Density-matrix conditions for a seven-site cluster with 13 bonds in the Hubbard model

The seven sites have one orbital each, and the 13 bonds are 1–2–3–4–5–6, 1–3, 1–4, 1–5, 1–6, 2–6, 3–6, 4–7 and 5–7. The Hamiltonian is H = −t Σ hᵢⱼ + U Σ nᵢ↑nᵢ↓, where hᵢⱼ = Σσ (c†ᵢσ cⱼσ + h.c.) hops along a bond. Here t = −1 and U = 3, so energies are in units of |t|.

We bound E₀, the lowest energy of this finite lattice model with five electrons and any spin, by minimizing ⟨H⟩ under conditions that every two-electron density matrix obeys. The dual solutions are verified in interval arithmetic.

Bounds are rounded outwards (lower ones down, upper ones up). Gaps, gains and their percentages come from the printed numbers.

The one-electron levels are −2, −1.793, −1, −0.584, 0, 1.466 and 3.911, so five free electrons leave an open shell, with one in the orbital at −1. The best determinant found gives E₀ ≤ −6.477 and a Lanczos vector of spin 1/2 over 735 determinants gives E₀ ≤ −6.886, a correlation energy of 0.409.

Averaged over spin rotations and the symmetry (3↔6, 4↔5), the one- and two-electron density matrices have 365 distinct entries, which fix ⟨H⟩ and are tied by ⟨Σnᵢ⟩ = 5 and ⟨c†c(Σnᵢ − 5)⟩ = 0. Condition D asks for ⟨A†A⟩ ≥ 0 for every combination A of products cc, which gives blocks of 28 singlet and 21 triplet pairs. Alone, it lets all 10 electron pairs take the ground state of two electrons with the one-body terms divided by 4. That energy is at least −0.8470 for a singlet and −0.9484 for a triplet, so E₀ ≥ 10×(−0.9484) = −9.4840. This puts 2.50 electrons in one orbital.

Q does the same for c†c†, and G for c†c less a constant, with 49 charge and 49 spin operators. T1 and T2 ask for ⟨A†A + AA†⟩ ≥ 0 with A made of ccc or of c†cc, in which three-electron terms cancel; T2 has 343 spin-½ and 147 spin-3/2 operators. Symmetry splits the blocks further.

conditions | largest block | seconds | E₀ ≥ | gap/correlation energy
DQ | 18 | 0.1 | −7.537 | 159%
DG | 29 | 0.2 | −7.064 | 44%
DQG | 29 | 0.3 | −7.051 | 40%
DQG + T1 | 60 | 0.6 | −6.992 | 26%
DQG + T2 terms within a bond | 47 | 0.4 | −7.051 | 40%
DQG + T2 terms on any two sites | 77 | 0.5 | −7.036 | 37%
DQG + T1 + T2 | 185 | 4.3 | −6.929 | 11%
DQG at Sᶻ = ½, without the spin average | 57 | 2.1 | −6.983 | 24%

The optima found violate the missing conditions by these lowest eigenvalues, for A with a unit vector of coefficients over distinct products of spin orbitals.

optimum | Q (singlet, triplet) | G (charge, spin) | T1 (spin ½, 3/2) | T2 (spin ½, 3/2)
D | −1.5, −0.25 | −3.8, −0.42 | −1.5, −0.25 | −3.8, −0.42
DQ | imposed | −0.14, −0.19 | −0.099, −0.075 | −0.23, −0.23
DG | −0.044, ≥ 0 | imposed | −0.054, −0.022 | −0.076, −0.043
DQG | imposed | imposed | −0.025, −0.020 | −0.046, −0.039
DQG + T1 | imposed | imposed | imposed | −0.023, −0.022

A most violated T2 operator at the DQG optimum has 0.2%, 65.0% and 34.8% of its weight on one, two and three sites. Of the 0.122 that T1 and T2 gain together, T1 alone brings 48% and T2 within bonds 0%. Taking one block out of DQG lowers its unrounded bound by 0.365 for D's singlets, 0.126 for G's spin block, 0.031 for G's charge block, 0.026 for D's triplets and 0.013 for Q's singlets, and by under 0.001 for Q's triplets. Some of the uncertified optimal moments compare with the symmetry-averaged trial state's as follows.

moment | DQ | DQG | all five | trial state
⟨n₁⟩ | 0.751 | 0.767 | 0.783 | 0.786
⟨n₂⟩ | 0.677 | 0.691 | 0.672 | 0.671
⟨n₃⟩ | 0.752 | 0.739 | 0.736 | 0.735
⟨n₄⟩ | 0.756 | 0.742 | 0.745 | 0.744
⟨n₇⟩ | 0.554 | 0.579 | 0.584 | 0.584
⟨n₁↑n₁↓⟩ | 0.022 | 0.034 | 0.040 | 0.043
⟨n₂↑n₂↓⟩ | 0.005 | 0.010 | 0.012 | 0.013
⟨n₃↑n₃↓⟩ | 0.020 | 0.040 | 0.049 | 0.053
⟨n₄↑n₄↓⟩ | 0.032 | 0.060 | 0.068 | 0.072
⟨n₇↑n₇↓⟩ | 0.004 | 0.010 | 0.012 | 0.014
⟨h₁₂⟩ | −0.397 | −0.449 | −0.367 | −0.334
⟨h₁₃⟩ | −0.242 | −0.246 | −0.302 | −0.317
⟨h₁₄⟩ | −0.734 | −0.686 | −0.676 | −0.677
⟨h₂₃⟩ | −0.612 | −0.580 | −0.599 | −0.610
⟨h₃₄⟩ | −0.962 | −0.938 | −0.925 | −0.923
⟨S₁·S₂⟩ | 0.048 | 0.015 | 0.058 | 0.074
⟨S₁·S₃⟩ | 0.037 | 0.044 | 0.051 | 0.057
⟨S₁·S₄⟩ | −0.145 | −0.107 | −0.111 | −0.113
⟨S₂·S₃⟩ | −0.004 | 0.020 | 0.027 | 0.032
natural occupation 2 | 1.881 | 1.791 | 1.753 | 1.745
natural occupation 3 | 0.937 | 0.906 | 0.969 | 0.994
natural occupation 4 | 0.119 | 0.254 | 0.251 | 0.241

As the electron number N varies, the first three rungs give these lower bounds. A dash marks a correlation energy that is too small to divide by.

N | best determinant | trial spin | E₀ ≤ | DQ | DG | DQG | last gap/correlation energy
2 | −3.793 | 1 | −3.793 | −3.794 | −3.794 | −3.794 | –
3 | −4.914 | 1/2 | −5.175 | −5.312 | −5.261 | −5.213 | 15%
4 | −5.822 | 0 | −6.378 | −6.767 | −6.440 | −6.425 | 8.5%
5 | −6.477 | 1/2 | −6.886 | −7.537 | −7.064 | −7.051 | 40%
6 | −6.177 | 0 | −6.672 | −7.686 | −7.124 | −7.056 | 78%
7 | −5.203 | 1/2 | −5.926 | −7.151 | −6.483 | −6.354 | 59%